The order of the levels of a sum of two powers

In the continuum in three dimensions, H = −∇² + V(r) (ħ = 1, mass ½), with V(r) = r − 15/r. A level's label starts with its number of radial nodes plus one. In what order do the lowest levels come, and how short a proof does each step have?

Bounds are rounded outwards (lower ones down, upper ones up), and each staircase's heights away from the curve that it bounds, sometimes with an extra margin. Gaps between levels come from the printed numbers.

At a fixed energy ε, w = √r times the radial function obeys w″ = Qw in the variable ln r, with Q = (ℓ + ½)² + r²(V − ε). By Sturm's theorem its zeros count the sector's levels below ε, and raising Q can only remove zeros. So a staircase above Q can prove that one level is below ε, and a staircase below Q that the next is above. The table lists consecutive levels from a validated integration, with the running number of states, not counting spin. It then gives the uncertified kinetic energy, the gap to the next level, between the middles of their intervals and relative to the lower one's kinetic energy, a separating ε, and the fewest steps found for the two staircases, with at most 60 each and round radii.

level | E between | states | ⟨T⟩ | gap | ε | steps
1s | −56.06 and −56.05 | 1 | 56.4 | 76% | −26 | 5 + 2
1p | −13.405 and −13.404 | 4 | 14.7 | 0.90% | – | none found
2s | −13.273 and −13.272 | 5 | 14.8 | 56% | −7 | 7 + 3
1d | −4.923 and −4.922 | 10 | 7.46 | 3.4% | – | none found
2p | −4.670 and −4.669 | 13 | 7.69 | 1.7% | – | none found
3s | −4.539 and −4.538 | 14 | 7.82 | 40% | −2.3 | 11 + 3
1f | −1.396 and −1.395 | 21 | 5.26 | 6.4% | −1.29 | 40 + 35
2d | −1.058 and −1.057 | 26 | 5.52 | 4.5% | – | none found
3p | −0.812 and −0.811 | 29 | 5.73 | – | – | –

Three of these pairs of staircases are written out below. On a step of height ±k², let a be k times its length in ln r. Then y = w′/w becomes k(y + k tanh a)/(k + y tanh a) for +k², and k(y − k tan a)/(k + y tan a) for −k². A finite first step starts w at y = k, and the last step adds a zero if it's entered with y < −k. A wall is an infinitely high step, which starts w at zero or ends the count. Each row gives the radius where a step ends, its height (proved in interval arithmetic), a, the new y and the zeros so far. The proof itself uses unrounded a and y.

For 1s < −26, Q = 0.25 − 15r + 26r² + r³, and a staircase above Q must give at least one zero:
r | height | a | y | zeros
0.053 | 0.26 | – | 0.5099 | 0
0.125 | −0.47 | 0.5882 | 0.03518 | 0
0.44 | −1.21 | 1.384 | −4.955 | 0
0.86 | 7.22 | 1.801 | 3.231 | 1
∞ | wall | – | – | 1

For 1p > −26, Q = 2.25 − 15r + 26r² + r³, and a staircase below Q must give no zeros:
r | height | a | y | zeros
2.7 | 0.109 | – | 0.3302 | 0
∞ | 170.972 | – | k ≈ 13.08 | 0

For 2s < −7, Q = 0.25 − 15r + 7r² + r³, and a staircase above Q must give at least two zeros:
r | height | a | y | zeros
0.045 | 0.26 | – | 0.5099 | 0
0.095 | −0.41 | 0.4785 | 0.1258 | 0
0.155 | −1.11 | 0.5158 | −0.4416 | 0
0.53 | −1.9 | 1.695 | 2.975 | 1
1.25 | −5.58 | 2.027 | −4.971 | 1
2.15 | 10.3 | 1.741 | 4.280 | 2
∞ | wall | – | – | 2

For 1d > −7, Q = 6.25 − 15r + 7r² + r³, and a staircase below Q must give no zeros:
r | height | a | y | zeros
0.45 | 1.008 | – | 1.004 | 0
1.7 | −0.852 | 1.227 | −0.3897 | 0
∞ | 5.892 | – | k ≈ 2.427 | 0

For 3s < −2.3, Q = 0.25 − 15r + 2.3r² + r³, and a staircase above Q must give at least three zeros:
r | height | a | y | zeros
0.024 | 0.3 | – | 0.5477 | 0
0.058 | −0.1 | 0.2790 | 0.3055 | 0
0.092 | −0.6 | 0.3574 | 0.01419 | 0
0.14 | −1.1 | 0.4403 | −0.4770 | 0
0.44 | −1.8 | 1.536 | 4.230 | 1
0.63 | −5.8 | 0.8645 | 0.4601 | 1
1.15 | −8 | 1.702 | −94.52 | 1
2.05 | −12.2 | 2.019 | −1.524 | 2
2.6 | −5.6 | 0.5624 | −5.076 | 2
3.4 | 15.2 | 1.046 | 128.4 | 3
∞ | wall | – | – | 3

For 1f > −2.3, Q = 12.25 − 15r + 2.3r² + r³, and a staircase below Q must give no zeros:
r | height | a | y | zeros
0.9 | 1.34 | – | 1.158 | 0
2.55 | −1.77 | 1.386 | −1.053 | 0
∞ | 5.53 | – | k ≈ 2.352 | 0